Moment hierarchy for the spin-1/2 Heisenberg model on a bond-depleted triangular lattice, J = (1, 1, 1, 1)

Spins 1/2 sit on an infinite triangular lattice with 1/3 of its bonds removed. Its 2D cell has four sites (A, B1, B2, C), and B1(−1,0) is B1 shifted by (−1,0) cells. Each cell's eight bonds form four symmetry classes:
class 1, J₁ = 1: A–B1, A–B1(−1,0), A–B2, A–B2(−1,0) (making one-dimensional strands)
class 2, J₂ = 1: B1–B2 (making dimers)
class 3, J₃ = 1: A–C, A–C(0,1) (making chains)
class 4, J₄ = 1: B1–B2(0,1) (making dimers)
H = Σ J Sᵢ·Sⱼ counts each bond once, with ħ = 1. Bound the ground-state energy per site, e.

Bounds and proved ranges are rounded outwards (lower ends down, upper ends up), and a tiny safety margin can shift even round values. Gaps and percentages come from the printed numbers.

Let c₁, c₂, c₃, c₄ be the means of ⟨S·S⟩ over each class. Then e = c₁ + 0.25 c₂ + 0.5 c₃ + 0.25 c₄. Squares give a first bound. Their four-spin terms cancel by S×S = iS, and an unbonded pair is given its extreme S·S.
Let S be A's spin, and L₁ the sum over B1, B1(−1,0), B2, B2(−1,0) and L₃ the sum over C, C(0,1). For U = −2.7 S − 0.2 L₁ − 0.5 L₃ + iS×(0.5 L₁ + L₃) and V = 1.3 + S·(0.5 L₁ + L₃),
  0 ≤ U†·U + V² = 7.1575 + 4.63 S·L₁ + 8.7 S·L₃ + 0.2275 L₁² + 0.95 L₁·L₃ + L₃².
On average S·L₁ = 4c₁, S·L₃ = 2c₃, L₁² ≤ 5 + 4c₂, L₁·L₃ ≤ 2 and L₃² ≤ 2, so 18.52 c₁ + 0.91 c₂ + 17.4 c₃ ≥ −12.195.
Let S be B1's spin, and L₁ the sum over A, A(1,0), L₂ the spin of B2 and L₄ the spin of B2(0,1). For U = −2.2 S − 0.3 L₁ − 0.5 L₂ − 0.5 L₄ + iS×(0.7 L₁ + L₂ + L₄) and V = 1.1 + S·(0.7 L₁ + L₂ + L₄),
  0 ≤ U†·U + V² = 4.84 + 5.03 S·L₁ + 6.8 S·L₂ + 6.8 S·L₄ + 0.4575 L₁² + 1.35 L₁·L₂ + 1.35 L₁·L₄ + L₂² + 2L₂·L₄ + L₄².
On average S·L₁ = 2c₁, S·L₂ = c₂, S·L₄ = c₄, L₁² ≤ 2, L₁·L₂ = 2c₁, L₁·L₄ ≤ 0.5, L₂² = 0.75, L₂·L₄ ≤ 0.25 and L₄² = 0.75, so 12.76 c₁ + 6.8 c₂ + 6.8 c₄ ≥ −8.43.
Multiplying by 0.02874 and 0.03666 and adding gives e ≥ −0.65953 + R, with the remainder R = −0.00005 c₁ − 0.02545 c₂ − 0.00008 c₃ + 0.00072 c₄ (rounded away from zero). Since c₁ ≤ 1/4, c₂ ≤ 1/4, c₃ ≤ 1/4 and c₄ ≥ −3/4, R ≥ −0.00694. So e ≥ −0.6665.

Any state bounds e from above. These repeat a unit along the given cell vectors, perhaps with commuting or disjoint gates on top, so that interval arithmetic can evaluate them on the infinite lattice.
optimized unit | repeated by | e ≤
16 unentangled spins | (1,0) (0,4) | −0.3310
16 spins with 32 commuting gates exp(−iθSᶻSᶻ), one a bond, in local axes | (1,0) (0,4) | −0.4575
one 16-site cluster | (1,0) (0,4) | −0.4496
one 16-site cluster joined by four 4-site gates | (1,0) (0,4) | −0.4711

The matrix ⟨P†Q⟩ over any list of operators is positive semidefinite in every state. A ground state averaged over symmetries keeps its energy, so entries can be equated under translations and 4 point operations, and many vanish or coincide by spin symmetries and time reversal. Optimizing over the remaining entries, or moments, is a semidefinite program, whose dual certificate is verified in interval arithmetic. Lists are centred on A, B1 and C, with 1 included, and reach is the sum of an operator's sites' distances from the centre, in bonds. For example, with A, B1, C as sites 0 to 2, the matrix's real part, summed over components, includes
P \ Q | S₀ | S₁ | S₂ | iS₀×S₁ | iS₀×S₂
S₀ | 3/4 | c₁ | c₃ | −c₁ | −c₃
S₁ | c₁ | 3/4 | ⟨S₁·S₂⟩ | c₁ | 0
S₂ | c₃ | ⟨S₁·S₂⟩ | 3/4 | 0 | c₃
iS₀×S₁ | −c₁ | c₁ | 0 | 3/8 − (1/2)c₁ | (1/2)⟨S₁·S₂⟩
iS₀×S₂ | −c₃ | 0 | c₃ | (1/2)⟨S₁·S₂⟩ | 3/8 − (1/2)c₃

rung | operators added (how many at each centre) | moments | e ≥ | relative gap to −0.4711 | uncertified c₁, c₂, c₃, c₄ | seconds
1 | Sᵢ to reach 1 (7+5+3) | 13 | −1.1251 | 139% | −0.750, 0.748, −0.750, −0.750 | <0.1
2 | Sᵢ to reach 3 (33+31+23) | 80 | −1.0182 | 116% | −0.508, −0.063, −0.660, −0.660 | <0.1
3 | Sᵢ·Sⱼ on bonds to reach 4 (22+24+18) | 158 | −0.7275 | 54% | −0.286, −0.177, −0.482, −0.622 | <0.1
4 | Sᵢ×Sⱼ on bonds to reach 5 (44+44+32) | 487 | −0.5657 | 20% | −0.207, −0.176, −0.387, −0.486 | 0.3
5 | rank-2 SᵢSⱼ on bonds to reach 4 (22+24+18) | 487 | −0.5657 | 20% | −0.207, −0.176, −0.387, −0.486 | 0.4
6 | products of spins two steps apart to reach 2 (63+48+33) | 1216 | −0.5513 | 17% | −0.183, −0.207, −0.378, −0.511 | 1
7 | three-spin products to reach 2 (60+24+4) | 1358 | −0.5419 | 15% | −0.183, −0.165, −0.374, −0.521 | 2
8 | products of spins two steps apart to reach 4 (207+195+135); three-spin products to reach 4 (124+116+44) | 4326 | −0.5313 | 13% | −0.172, −0.180, −0.371, −0.515 | 32
Rank 2 is the symmetric traceless part of the tensor product, and pairs two steps apart get all three products. Three-spin products live on connected triples, as Sᵢ(Sⱼ·Sₖ) and Sᵢ·(Sⱼ×Sₖ). The levels of a four-arm star require 2c₁ + 2c₃ ≥ −1.5, but rungs 1, 2 and 3 have −3.000, −2.336 and −1.536. Rung 4 has −1.188.

Starting from rung 7's −0.5419, each group of operators is either dropped or extended by one shell, and the extensions' gains were used to choose rung 8:
operators | e ≥ if dropped | next reach (how many) | moments | e ≥ if extended
Sᵢ | −0.5561 | 4 (53+53+47) | 1801 | −0.5411
Sᵢ·Sⱼ on bonds | −0.5422 | 5 (44+44+32) | 1582 | −0.5417
Sᵢ×Sⱼ on bonds | −0.5595 | 6 (54+50+36) | 1511 | −0.5414
rank-2 SᵢSⱼ on bonds | −0.5419 | 5 (44+44+32) | 1582 | −0.5419
products of spins two steps apart | −0.5471 | 3 (99+90+45) | 1741 | −0.5395
three-spin products | −0.5513 | 3 (100+76+44) | 1584 | −0.5376
Dropping Sᵢ×Sⱼ on bonds costs most, 0.0176 or 25% of that rung's gap. Of the extensions that were run, that of three-spin products gains most, 0.0043 or 6.1% of that rung's gap. Adding Sᵢ·Sⱼ on bonds gained 0.2907 at first, but only 0.0003 of that is lost by dropping them now.

Rung 8 raises the −0.6665 worked out above to −0.5313, with a separate certificate that isn't printed. So −0.5313 ≤ e ≤ −0.4711, which is 0.1401 to 0.2003 below the unentangled state's −0.3310. Diagonalizing 20 sites with periods (2,−1) (1,2) gives an uncertified −0.4898. Minimizing and maximizing a mean under rung 7 and e ≤ −0.4711 bounds it too.
symmetry-averaged mean | rung 8, uncertified | best trial state | proved range
c₁ | −0.172 | −0.141 | −0.345 to −0.009
c₂ | −0.180 | −0.176 | −0.652 to 0.239
c₃ | −0.371 | −0.357 | not run
c₄ | −0.515 | −0.433 | −0.729 to −0.142
S·S on A–A(1,0) (2 steps) | 0.161 | not run | ≥ −0.291
S·S on A–B1(0,−1) (2 steps) | 0.070 | not run | −0.181 to 0.221
S·S on A–C(1,0) (3 steps) | −0.163 | not run | ≥ −0.381
S·S on A–B1(1,0) (3 steps) | −0.094 | not run | not run
S·S on A–B1(1,−1) (4 steps) | 0.049 | not run | not run

At other values of the spin S, rung 7 and a state with commuting gates, its repeating unit and angles chosen afresh for each row, give these bounds, beside the rung's uncertified means, all divided by S²:
S | e/S² ≥ | e/S² ≤ | relative gap | c₁ | c₂ | c₃ | c₄ | S·S on A–A(1,0)
1 | −1.7475 | −1.5624 | 12% | −0.72 | −0.39 | −1.15 | −1.43 | 0.80
3/2 | −1.6079 | −1.4739 | 9.1% | −0.71 | −0.28 | −1.05 | −1.23 | 0.86
2 | −1.5407 | −1.4351 | 7.4% | −0.70 | −0.23 | −1.00 | −1.13 | 0.90
5/2 | −1.5015 | −1.4123 | 6.3% | −0.70 | −0.20 | −0.97 | −1.08 | 0.92
3 | −1.4759 | −1.3972 | 5.6% | −0.69 | −0.18 | −0.96 | −1.04 | 0.93